Stark shift of 3-aminopropiolonitrile at 20 kV/cm

Treat 3-aminopropiolonitrile (SMILES N#CC#CN) as a rigid rotor with principal axes a, b and c, ignoring nuclear spin and any torsion or inversion (whose tunnelling can average away a component of a real dipole). Its calculated dipole (B3LYP/def2-SVPD) is 6.69 D along the a axis and 0.64 D along the c axis. With no angular momentum about the field, a state is a function of the field's direction n = (x, y, z) in the frame (a, b, c). In GHz, with its rounded rotational constants, a coupling of 0.5034 per D·kV/cm and L = −i n×∇ on the unit sphere,

H = 321.7 L_x² + 2.104 L_y² + 2.092 L_z² − 67.4x − 6.4z.

Bound its lowest eigenvalue E, and how well 20 kV/cm orients the dipole. All claims are about this model, not about experiment.

Bounds, including derived ones and any figure marked "at least", are rounded outwards (lower ones down, upper ones up), and the field term's minimum is rounded down. Gaps and percentages come from the printed bounds.

The field term alone gives E ≥ −67.7032. To use the kinetic energy, take Barta's bound E ≥ min Hψ/ψ with ψ = exp(k·n). The linear part of this local energy is (4.196k_x − 67.4)x + (323.804k_z − 6.4)z, when k_y = 0, and the rest is −321.7(n×k)_x² − 2.104(n×k)_y² − 2.092(n×k)_z². Cancelling the linear part, with k ≈ (16.1, 0, 0.0198), proves E ≥ −543, worse than before. The better choice k = (3.75, 0, 0.019) has

Hψ/ψ ≈ −51.665x − 0.2477z − 0.0008x² + 0.2998xz − 29.5349y² − 29.5875z².

Add 29.603(x² + y² + z² − 1), which is zero, and complete the squares:

29.6(x + 0.005064z − 0.8727)² + 0.06812y² + 0.01474(z + 0.472)² − 52.1491.

Done in exact fractions, this gives E ≥ −52.150.

From above, k = (4, 0, 0.02) has |⟨n⟩| = coth 2|k| − 1/(2|k|) = 0.8750018, with |k| = 4.000050, and energy (0.8750018/4.000050)(2.098·4² + 161.902·0.02² − 67.4·4 − 6.4·0.02). Hence E ≤ −51.645.

For a convergent ladder, keep the spherical harmonics up to J, and within the rest replace the field term by its minimum, about −67.7032. That lowers H and leaves only shell J + 1 coupled; higher shells lie above 2.092(J + 2)(J + 3) − 67.7032. At J = 0 the coupled levels solve E = −67.4²/[3(−63.51 − E)] − 6.4²/[3(256.10 − E)], the rest of shell 1 lies at 256.09, and the bound is the least of all these.

J | lower | Ritz (upper) | gap/|E| | time
0 | −82 | 0 | 159% | 4 ms
1 | −76 | −36 | 77% | 5 ms
2 | −66 | −47 | 37% | 5 ms
3 | −54.9 | −50.8 | 7.9% | 5 ms
4 | −51.87 | −51.54 | 0.64% | 6 ms
5 | −51.674 | −51.653 | 0.041% | 10 ms
6 | −51.66390 | −51.66301 | 0.0017% | 10 ms
7 | −51.663554 | −51.663524 | 5.8×10⁻⁵% | 20 ms
8 | −51.663545 | −51.663543 | 3.9×10⁻⁶% | 20 ms

So the exponentials miss E by 0.94% from below and 0.036% from above, and the ladder passes them at J = 4 and J = 5. Second-order perturbation theory, −(67.4²/4.196 + 6.4²/323.804)/3 = −361, is too low by at least 300. Harmonic libration about the field, with quanta 16.88 and 25.88, gives half their sum less 67.7032, or −46.32, too high by at least 5.3. Taken alone, the dipole along a gives [−51.651, −51.650] and the dipole along c gives [−0.042189, −0.042188]; their sum is too low by at least 0.028.

E is concave in the field, and its slope against the relative field is −√(67.4² + 6.4²)⟨cos⟩, for the angle between dipole and field. At 19.8 and 20.2 kV/cm it is at least −51.07374 and −52.25378, against at most −51.66354 midway. So (−51.07374 + 51.66354)/0.01 ≤ √(67.4² + 6.4²)⟨cos⟩ ≤ (−51.66354 + 52.25378)/0.01, and for 3-aminopropiolonitrile ⟨cos⟩ lies in [0.87115, 0.87181]. The last Ritz state has ⟨n⟩ = (0.875, 0, 0.004), uncertified, for a dipole along (0.996, 0, 0.095). The next eigenvalue of this H, 4.196 above E without a field, lies in [−20.30756, −20.30744] by the last row's matrices, which is 31.3559 to 31.3562 above it.

Gaps and ratios use the printed bounds unless stated. Intermediate decimals and uncertified values are each rounded from full precision. The comparisons with E use the table's best bounds, which are tighter than the worked exponentials'.